Barta bounds for the 2sσ level of FBe¹²⁺ at R = 1

An electron in ℝ³ has H = −½Δ − 9/r_A − 4/r_B in atomic units, with A and B fixed 1 apart. With ξ = r_A+r_B and η = r_B−r_A, 2sσ is f(ξ)g(η), where f has one node and g has no node. We enclose its energy E without any integral.

Bounds are rounded outwards (lower ones down, upper ones up). Gaps come from the printed bounds.

For E = −2p², 2r_Ar_B(H−E) acts on fg as the sum of
X = −(ξ²−1)∂² − 2ξ∂ + p²(ξ²−1) − 13ξ and Y = −(1−η²)∂² + 2η∂ + p²(1−η²) − 5η.
X's second eigenvalue α and Y's lowest β grow with p and cancel at 2sσ, so α + β ≥ 0 at some p proves E ≥ −2p². Barta's inequality, applied between the nodes, keeps them within the ranges of Xf/f and Yg/g for trial functions with the right numbers of nodes. These ratios have poles unless Xf and Yg vanish at the nodes.

From below, take p = 2.58, t = (ξ−1)/(ξ+1) in [0,1), and f = (ξ+1)^(1.52) e^(−2.58ξ)h(t). Then Xf/f has the term (5.16×2.52 − 13)ξ ≥ 0.0032, and the rest is −9.3632 − 2.3104t − [t(1−t)²h″ + (1 − 9.28t − 2.04t²)h′]/h. Put h = (t−0.106)exp(∫v dt) with v ≈ 0.0390, which makes Xf vanish at 0.106. That makes the rest
0.0318 + 0.2372t + 0.0046t² − 0.0015t³,
which runs from 0.0318 at t = 0 to 0.2721 at 1. Adding the ξ term's 0.0032, α ≥ 0.035.
Put g = exp(∫v dη) with v = 2.5. Then Yg/g = 6.6564 − 5η − 6.6564η² − (1−η²)(6.25) + 2η(2.5)
= 0.4064 − 0.4064η²,
whose turning and end values are 0.0000 at η = −1, 0.4064 at 0 and 0.0000 at 1. So β ≥ 0.000, α + β ≥ 0.035, and E ≥ −2(2.58)² ≥ −13.32. Here and below, coefficients are shown rounded, but each step and value uses the exact ones.

From above, take p = 2.558, and f = (ξ+1)^(1.541) e^(−2.558ξ)h(t). Then Xf/f has the term (5.116×2.541 − 13)ξ ≤ −0.000244, and the rest is −9.4248 − 2.3747t − [t(1−t)²h″ + (1 − 9.15t − 2.082t²)h′]/h. Put h = (t−0.1071)exp(∫v dt) with v ≈ 0.0225, which makes Xf vanish at 0.1071. That makes the rest
−0.1102 − 0.0018t + 0.0029t² − 0.0005t³,
whose turning and end values are −0.1102 at t = 0, −0.1105 at 0.35 and −0.1097 at 1. Adding the ξ term's −0.000244, α ≤ −0.109.
Put g = exp(∫v dη) with v = 2.547. Then Yg/g = 6.5434 − 5η − 6.5434η² − (1−η²)(6.4872) + 2η(2.547)
= 0.0562 + 0.094η − 0.0562η²,
whose turning and end values are −0.0940 at η = −1, 0.0955 at 0.84 and 0.0940 at 1. So β ≤ 0.096, α + β ≤ −0.013, and E ≤ −2(2.558)² ≤ −13.086.

At p = 2.58, α's floor 0.035 becomes −6.20 with the node 0.106 at 0.096 and −1.32 with the node 0.106 at 0.116. At p = 2.58, β's floor 0.000 becomes −5.00 without the coefficient 2.5. Without (ξ+1)^(1.52), Xf/f would fall like −7.84ξ and give no bound.

Tuning p, the nodes and the polynomials in the two exponents, of the listed degrees in t and η, gives these bounds on E. It starts from a fit to the finite-difference results below. The slack is how far the floors lie under α and β at the true p.
degrees | lower | upper | gap/(−E) | slack under α, β | time
1, 0 | −20.2 | −7.9 | 94% | 5×10⁻⁵, 5 | 80 ms
1, 1 | −13.22 | −13.10 | 0.92% | 5×10⁻⁵, 0.1 | 70 ms
2, 2 | −13.117 | −13.103 | 0.11% | 6×10⁻⁶, 0.01 | 0.1 s
2, 3 | −13.1059 | −13.1037 | 0.017% | 6×10⁻⁶, 0.002 | 0.1 s
3, 4 | −13.10418 | −13.10380 | 0.0029% | <10⁻⁶, 0.0003 | 0.1 s
4, 6 | −13.103867 | −13.103842 | 0.00019% | <10⁻⁶, 2×10⁻⁵ | 0.2 s

Finite differences, uncertified, give E ≈ −13.1038 and α = −β ≈ −0.09597, with f vanishing at t ≈ 0.107.